Quantum bond vibrations in an acyclic C₁₂H₁₄ skeleton

In a Su–Schrieffer–Heeger model without Coulomb terms, 12 π electrons in all, each of spin ½, move on 12 carbon atoms, bonded along 1–2–3–4–5–6–7–8–9, 3–12, 4–11, 7–10. The one-electron matrix h has −t on each of the 11 bonds, and each t is the coordinate of its own untruncated oscillator, with the potential (t − 1)²/κ and the quantum ω. In units of an unstrained bond's hopping, κ = 0.4 and ω = 0.1. Enclose the ground energy E, counted from the free oscillators' zero-point energy.

Bounds are rounded outwards (lower ones down, upper ones up), and both terms of a bond's energy are rounded so as to lower it. The tables' gaps come from the printed numbers.

At t = 1, det(x + h) = x¹² − 11x¹⁰ + 42x⁸ − 67x⁶ + 45x⁴ − 12x² + 1. The occupied Hückel levels are −2.145, −1.876, −1.296, −0.843, −0.582, −0.391, which before rounding give −14.265. A Lewis structure that doubles 1–2, 3–12, 4–11, 5–6, 7–10, 8–9, at t = 1.4, gives E ≤ −6·2.4 = −14.4.

At any geometry the electrons' energy is at least −tr|X|, with X = h − μ, and tr|X| ≤ tr(A + XA⁻¹X)/2 for every matrix A > 0. That is quadratic in the t's, so H lies above a set of softened harmonic oscillators. For μ = 0 and a diagonal A, each atom adds −A/2. A bond gains −ct², with c the mean of 1/A on its two atoms, and its ground energy is −c/(1 − κc) + (ω/2)(√(1 − κc) − 1).
A = 1.8, as in McClelland's bound, gives E ≥ −12·0.9 − 11(0.7143 + 0.006) = −18.7233. Better, take A = 1.3 on the five atoms with one bond, 1.8 on the four atoms with two bonds and 2.2 on the three atoms with three bonds:
two bonds of type 1–2: c = 155/234, 1 − κc = 86/117, energy −0.9012 − 0.0072
three bonds of type 1–3: c = 175/286, 1 − κc = 108/143, energy −0.8102 − 0.0066
one bond of type 2–2: c = 5/9, 1 − κc = 7/9, energy −0.7143 − 0.006
four bonds of type 2–3: c = 50/99, 1 − κc = 79/99, energy −0.633 − 0.0054
one bond of type 3–3: c = 5/11, 1 − κc = 9/11, energy −0.5556 − 0.0048
So E ≥ −(5·1.3 + 4·1.8 + 3·2.2)/2 − 2·0.9084 − 3·0.8168 − 1·0.7203 − 4·0.6384 − 1·0.5604 = −18.2515.

From above, relaxing the bonds to t = 1 + κp, with p the bond order, moves the levels to −2.63, −2.32, −1.69, −1.17, −0.85, −0.60, at an elastic cost of 2.128. From the unrounded levels, that determinant gives E ≤ −16.359, and mixing in states with one phonon and one electron–hole pair gives E ≤ −16.377 (10 ms). The unrounded levels' HOMO–LUMO gap goes from 0.782 to 1.196. The tables give upper minus lower bound relative to the upper bound's gain over Hückel, here 2.112. The choice A = |X|, with μ at the Fermi level, makes the inequality exact at one geometry. At the relaxed one its diagonal is 1.27, 1.69, 1.97, 1.98, 1.59, 1.59, 1.99, 1.69, 1.28, 1.13, 1.14, 1.17. The first two rows are worked above, and each later bound is a separate certificate with a full matrix A.
A | E ≥ | gap
a number | −18.7233 | 111%
by number of bonds | −18.2515 | 89%
|X| with every t ≈ 1.26 | −16.592 | 10%
|X| at the relaxed geometry | −16.454 | 3.6%
optimized (4 ms) | −16.454 | 3.6%

At the relaxed geometry the comparison potential touches the true one and is convex, so for classical nuclei that geometry is the global minimum (to 10⁻⁶ in energy). The optimized A leaves frequencies of 0.75, 0.76, 0.78, 0.80, 0.81, 0.82, 0.85, 0.87, 0.88, 0.90, 0.90 times ω. Against the determinant it loses 0.095, 0.59% of that in the potential's minimum and 99.41% in zero-point energy, while the phonon admixture gains 0.018. Uncertified:
bonds | Hückel p | relaxed t | mean t in the lower bound
1–2, 8–9 | 0.91 | 1.37 | 1.37
2–3 | 0.41 | 1.15 | 1.15
3–4 | 0.37 | 1.13 | 1.13
3–12 | 0.83 | 1.35 | 1.34
4–5, 6–7 | 0.44 | 1.16 | 1.16
4–11, 5–6 | 0.81 | 1.34 | 1.34
7–8 | 0.40 | 1.14 | 1.14
7–10 | 0.80 | 1.34 | 1.33

one change | range of relaxed t | E ≥, relaxed A | E ≥, optimized A | E ≤ | gap
ω = 0.03 | as above | −16.388 | −16.388 | −16.364 | 1.1%
ω = 0.3 | as above | −16.643 | −16.638 | −16.408 | 11%
ω = 0.5 | as above | −16.832 | −16.818 | −16.436 | 18%
ω = 1 | as above | −17.304 | −17.254 | −16.492 | 34%
κ = 0.1 | 1.04 to 1.09 | −14.810 | −14.810 | −14.787 | 4.4%
κ = 0.2 | 1.07 to 1.18 | −15.356 | −15.356 | −15.313 | 4.1%
κ = 0.3 | 1.10 to 1.28 | −15.904 | −15.904 | −15.843 | 3.9%
κ = 1.2 | 1.33 to 2.15 | −20.921 | −20.920 | −20.755 | 2.5%
κ = 1.5 | 1.39 to 2.44 | −22.625 | −22.623 | −22.437 | 2.3%